Delsarte–Yudin and Cohn–Woo three-point bounds for 32 axes on ℝP³ with the Yukawa repulsion exp(−6r)/r

N = 32 undirected axes in ℝ⁴ act as classical particles. Two at an angle θ have the distance r = sin θ. (As unit quaternions they are orientations of a rigid body, and θ is half the rotation angle.) The energy E sums exp(−6r)/r over all 496 pairs, and E₀ is its minimum.

Bounds are rounded outwards (lower ones down, upper ones up). The percentages that pairs and triples leave or close come from the printed bounds, and shares of the slack are rounded so that they add up.

Write exp(−6r)/r as f(t), with t = cos²θ. The zonal polynomials of ℝP³ are P₁ = (4t − 1)/3, P₂ = (16t² − 12t + 1)/5, P₃ = (64t³ − 80t² + 24t − 1)/7, P₄ = (256t⁴ − 448t³ + 240t² − 40t + 1)/9, … By the addition theorem, each structure factor S_k = 1 + (1/16) Σ_pairs P_k(t) is a sum of squares. For h = Σ c_k P_k,
E = 512 c₀ − 16 h(1) + Σ_pairs (f − h) + 16 Σ_(k≥1) c_k S_k,
so E₀ ≥ 512 c₀ − 16 h(1) if h ≤ f and c₁, c₂, … ≥ 0.

Where should h touch f? The uniform moments are ⟨t^j⟩ = 1/4, 1/8, 5/64, 7/128, … If S₁ to S_m vanished, a particle's 31 partners would have Σ t^j = 32⟨t^j⟩ − 1 = 7, 3, 3/2, 3/4, … up to j = m. Rule m, the Gauss or Radau quadrature for these sums, puts w partners at each root t of a polynomial. As f's derivatives are nonnegative, its Hermite interpolant there is an h ≤ f. Each has c_k ≥ 0, and proves E₀ ≥ 16 Σ w f. The last column is the rule's own 1 + Σ w P_(m+1)(t), which no real configuration can make negative. All entries are calculated from the unrounded t and w.
m | polynomial | t (w) | f(t) | lower bound | S_(m+1)
1 | 31t − 7 | 7/31 (31) | 0.005792 | 2.87 | −4.5
2 | t(7t − 3) | 0 (14.67), 3/7 (16.33) | 0.002479, 0.01418 | 4.287 | −2.0
3 | 88t² − 51t + 3 | 0.066 (19.94), 0.513 (11.06) | 0.003142, 0.02178 | 4.856 | 0.48
At m = 4, the rule has a root outside (0, 1). Rule 3 has S₅ = 4.0, S₆ = −1.2, S₇ = 1.1, S₈ = 1.2, S₉ = 1.5. Imposing S_k ≥ 0 up to k = 16 gives 4.8945.

For an explicit h of degree 3, round the nodes to 0.05, 0.05, 0.5, 0.5 (doubled where h is tangent). Calculated unrounded and shown to 6 decimals, f's divided differences are
order 0: 0.00296, 0.00296, 0.020322, 0.020322
order 1: 0.01067, 0.038581, 0.106539
order 2: 0.062024, 0.151019
order 3: 0.197768
h = 0.00296 + 0.01067(t − 0.05) + 0.062024(t − 0.05)² + 0.197768(t − 0.05)²(t − 0.5)
= 0.002335 + 0.014851t − 0.056637t² + 0.197768t³
= 0.014418 + 0.062713 P₁ + 0.059554 P₂ + 0.021631 P₃.
Here f − h = (t − 0.05)²(t − 0.5)² f⁽⁴⁾(ξ)/24 ≥ 0, h(1) = 0.158316 and E₀ ≥ 4.84.

Could real particles follow rule 3? Call its shells A, B. The polynomials ℓ_a = Σ ℓ_ak P_k that are 1 on shell a and 0 on the others are 0.589 − 1.6791 P₁, 0.411 + 1.6791 P₁. Sums of their products would be uniform averages, so a pair in shell c, at t, would carry 32 Σ ℓ_ak ℓ_bk P_k(t)/n_k − ℓ_a(1)δ_bc − ℓ_b(1)δ_ac triangles with the other sides a and b, where n_k = 1, 9 counts harmonics. The table uses the unrounded t and ℓ.
ab on c | Gram determinant (best signs) | count
AA on A | 0.835 | 10.83
AB on A | 0.449 | 8.11
BB on A | 0.172 | 2.951
AA on B | 0.449 | 14.62
AB on B | 0.172 | 5.32
BB on B | 0.196 | 4.741
The counts aren't all integers.

For three distinct particles x, y, z let u = x·y, v = x·z, p = y·z − uv and q = (1 − u²)(1 − v²). The zonal polynomials of the azimuths about x become Q₀ = 1, Q₁ = p, Q₂ = (3p² − q)/2, Q₃ = (5p³ − 3pq)/2, Q₄ = (35p⁴ − 30p²q + 3q²)/8, Q₅ = (63p⁵ − 70p³q + 15pq²)/8, … Averaged over triples, for i, j of the parity of k, M_k[i, j] = 30⟨u^i v^j Q_k⟩ + ⟨u^(i+j) (1 − u²)^k⟩ is positive semidefinite, by the same addition theorem, and the Gram determinant requires q ≥ p². A semidefinite program adds this up to total degree D, and interval arithmetic verifies its bound.
D | moments | nearest shells t (w) with w > 0.06, uncertified | lower bound | seconds
12 | 33 | 0.02 (7.5), 0.11 (13), 0.52 (10.4) | no gain | 0.6
16 | 63 | 0.005 (4.8), 0.09 (13.2), 0.16 (2.6), 0.52 (10.3), 0.58 (0.1) | 4.8974 | 1.0
20 | 107 | 0 (2.6), 0.05 (9.9), 0.13 (8), 0.36 (0.7), 0.53 (9.8) | 4.9173 | 4.2
24 | 168 | …, 0.04 (6.8), 0.11 (10.1), 0.23 (1.4), 0.5 (3.4), 0.54 (6.7) | 4.9248 | 86

The best of 1000 numerical descents has, numerically, the same distances around every particle. Its pairs lie at t = 0 (×32), 0.015 (×64), 0.052 (×32), 0.088 (×128), 0.147 (×64), 0.295 (×16), 1/2 (×64), 0.514 (×64), 0.595 (×32), where f = 0.002479, 0.002614, 0.002984, 0.003402, 0.004251, 0.007716, 0.02032, 0.02187, 0.03453 (at the unrounded t). Its verified energy gives 4.9248 ≤ E₀ ≤ 4.9783. Pairs alone leave 1.7% of the upper bound. Triples close 0% of that at D = 12, 3.5% at D = 16, 27.2% at D = 20 and 36.2% at D = 24, leaving 1.1%.

At D = 20 the gain over pairs (uncertified) falls to 84% without M₀, 24% without M₁, 28% without M₂, 5% without M₃, 55% without M₄ and 53% without M₅. It stays above 95% without q ≥ p². These tests don't cover the other constraints. At D = 24, S₁ to S₇ are 0.00089, 0.0049, 0.0049, 0.80, 2.9, 0.17, 0.11 in the relaxed optimum and 0, 0.022, 0, 0.89, 2.7, 0.24, 0.21 in the trial. On the trial, the certificate's slack comes from M₄ (23%), M₃ (23%), penalized triangles (21%), M₆ (11%), M₂ (9%), M₅ (8%) and smaller terms (5%). No pair's slack can exceed the gap, so interval bounds on it show that a ground state has every r ≥ 0.25.